Closed walks for free fermions on a graph of six sites and eight bonds

Each site has one fermion mode, and the number of particles is free. Enclose the lowest eigenvalue E₀ of
  (a) H = (−c₁†c₂ − 2c₂†c₃ − 2c₂†c₄ − 2c₂†c₅ − c₃†c₄ − 2c₃†c₅ − 2c₄†c₅ − c₅†c₆ + h.c.) + 2c₁†c₁ + c₂†c₂ + c₃†c₃ + c₄†c₄ + c₅†c₅ + 2c₆†c₆
  (b) H = (−c₁†c₂ + c₂†c₃ + c₂†c₄ − c₂†c₅ + c₃†c₄ + c₃†c₅ + c₄†c₅ − c₅†c₆ + h.c.)
  (c) H = (−2c₁†c₂ − c₂†c₃ − c₂†c₄ − c₂†c₅ − 2c₃†c₄ − c₃†c₅ − c₄†c₅ − 2c₅†c₆ + h.c.) + c₁†c₁ + c₂†c₂ − c₃†c₃ − c₄†c₄ + c₅†c₅ + c₆†c₆

Bounds, including intermediate ones, are rounded outwards (lower ones down, upper ones up). Percentages come from the rounded numbers as printed.

(a) Let T be the one-particle matrix. Filling its negative levels gives E₀ = (tr T − S)/2, with S = tr |T|. S is bounded through the traces of powers of T, which are sums over closed walks. Here tr T = 8. Applied to each site's unit vector, T, T² and T³ give
  site 1 (and 6, in another order): (2, −1, 0, 0, 0, 0), (5, −3, 2, 2, 2, 0), (13, −20, 2, 2, 0, −2)
  site 2 (and 5): (−1, 1, −2, −2, −2, 0), (−3, 14, 2, 2, 4, 2), (−20, 1, −36, −36, −34, 0)
  site 3 (and 4): (0, −2, 1, −1, −2, 0), (2, 2, 10, 6, 2, 2), (2, −36, −4, −12, −36, 2)
Their squared norms add up to tr T² = 2·5 + 2·14 + 2·10 = 58, tr T⁴ = 2·46 + 2·233 + 2·152 = 862 and tr T⁶ = 2·581 + 2·4149 + 2·2760 = 14980. By Hölder's inequality, √((tr T²)³/tr T⁴) ≤ S ≤ √(n tr T²) for n sites. That is √(58³/862) ≤ S ≤ √(6·58), or 15.0448 ≤ S ≤ 18.6548.

By the rows' sums of absolute values, every level has a size x between 0 and 8. Sum over the levels a polynomial that is nonnegative there, and whose only odd power is x:
  (x − 3)²(8 − x)(x + 14) = −x⁴ + 139x² − 726x + 1008, so S ≤ (−862 + 139·58 + 1008·6)/726 = 2208/121 ≤ 18.2480
  (x² − 6x + 8)²(x² + 12x + 44) = x⁶ − 48x⁴ + 1200x² − 3456x + 2816, so S ≤ (14980 − 48·862 + 1200·58 + 2816·6)/3456 ≤ 17.3901
  x(x − 4)²(8 − x)(x² + 16x + 72) = −x⁶ + 104x⁴ − 3712x² + 9216x, so S ≥ (14980 − 104·862 + 3712·58)/9216 ≥ 15.2591
Finally, E₀ = (8 − S)/2.

Hence −4.6951 ≤ E₀ ≤ −3.6295, a gap of 14% of the upper bound's depth below the spectrum's mean (at 4). Numerically (uncertified) E₀ ≈ −4.6168, so the upper bound has 93% of the slack.

(b) Here tr T = 0. Applied to each site's unit vector, T, T² and T³ give
  site 1 (and 6): (0, −1, 0, 0, 0, 0), (1, 0, −1, −1, 1, 0), (0, −4, 0, 0, −2, −1)
  site 2 (and 5): (−1, 0, 1, 1, −1, 0), (0, 4, 0, 0, 2, 1), (−4, −2, 6, 6, −5, −2)
  site 3 (and 4): (0, 1, 0, 1, 1, 0), (−1, 0, 3, 2, 0, −1), (0, 6, 2, 3, 6, 0)
So tr T² = 2 + 2·4 + 2·3 = 16, tr T⁴ = 2·4 + 2·21 + 2·15 = 80 and tr T⁶ = 2·21 + 2·121 + 2·85 = 454. By Hölder's inequality, √(16³/80) ≤ S ≤ √(6·16), or 7.1554 ≤ S ≤ 9.7980.

Now x ≤ 4:
  (2x − 3)²(4 − x)(x + 7) = −4x⁴ + 139x² − 363x + 252, so S ≤ (−4·80 + 139·16 + 252·6)/363 = 3416/363 ≤ 9.4105
  (2x² − 7x + 5)²(4x² + 28x + 59) = 16x⁶ − 272x⁴ + 2211x² − 3430x + 1475, so S ≤ (16·454 − 272·80 + 2211·16 + 1475·6)/3430 = 2973/343 ≤ 8.6677
  x(x − 2)²(4 − x)(x² + 8x + 18) = −x⁶ + 26x⁴ − 232x² + 288x, so S ≥ (454 − 26·80 + 232·16)/288 = 1043/144 ≥ 7.2430
Finally, E₀ = −S/2.

Hence −4.3339 ≤ E₀ ≤ −3.6215, a gap of 20% of the upper bound's depth below the spectrum's mean (at 0). Numerically E₀ ≈ −4.1470, so the upper bound has 74% of the slack.

(c) Here tr T = 2. Applied to each site's unit vector, T, T² and T³ give
  site 1 (and 6): (1, −2, 0, 0, 0, 0), (5, −4, 2, 2, 2, 0), (13, −20, −4, −4, 2, −4)
  site 2 (and 5): (−2, 1, −1, −1, −1, 0), (−4, 8, 3, 3, 0, 2), (−20, 10, −17, −17, −18, 2)
  site 3 (and 4): (0, −1, −1, −2, −1, 0), (2, 3, 7, 6, 3, 2), (−4, −17, −25, −26, −17, −4)
So tr T² = 2·5 + 2·8 + 2·7 = 40, tr T⁴ = 2·53 + 2·102 + 2·111 = 532 and tr T⁶ = 2·621 + 2·1406 + 2·1911 = 7876. By Hölder's inequality, √(40³/532) ≤ S ≤ √(6·40), or 10.9681 ≤ S ≤ 15.4920.

Now x ≤ 6:
  (2x − 5)²(6 − x)(x + 11) = −4x⁴ + 339x² − 1445x + 1650, so S ≤ (−4·532 + 339·40 + 1650·6)/1445 ≤ 14.7627
  (x² − 5x + 4)²(x² + 10x + 29) = x⁶ − 38x⁴ + 573x² − 1000x + 464, so S ≤ (7876 − 38·532 + 573·40 + 464·6)/1000 = 13.364
Finally, E₀ = (2 − S)/2.

Hence −5.682 ≤ E₀ ≤ −4.4840, a gap of 22% of the upper bound's depth below the spectrum's mean (at 1). Numerically E₀ ≈ −5.4098, so the upper bound has 77% of the slack.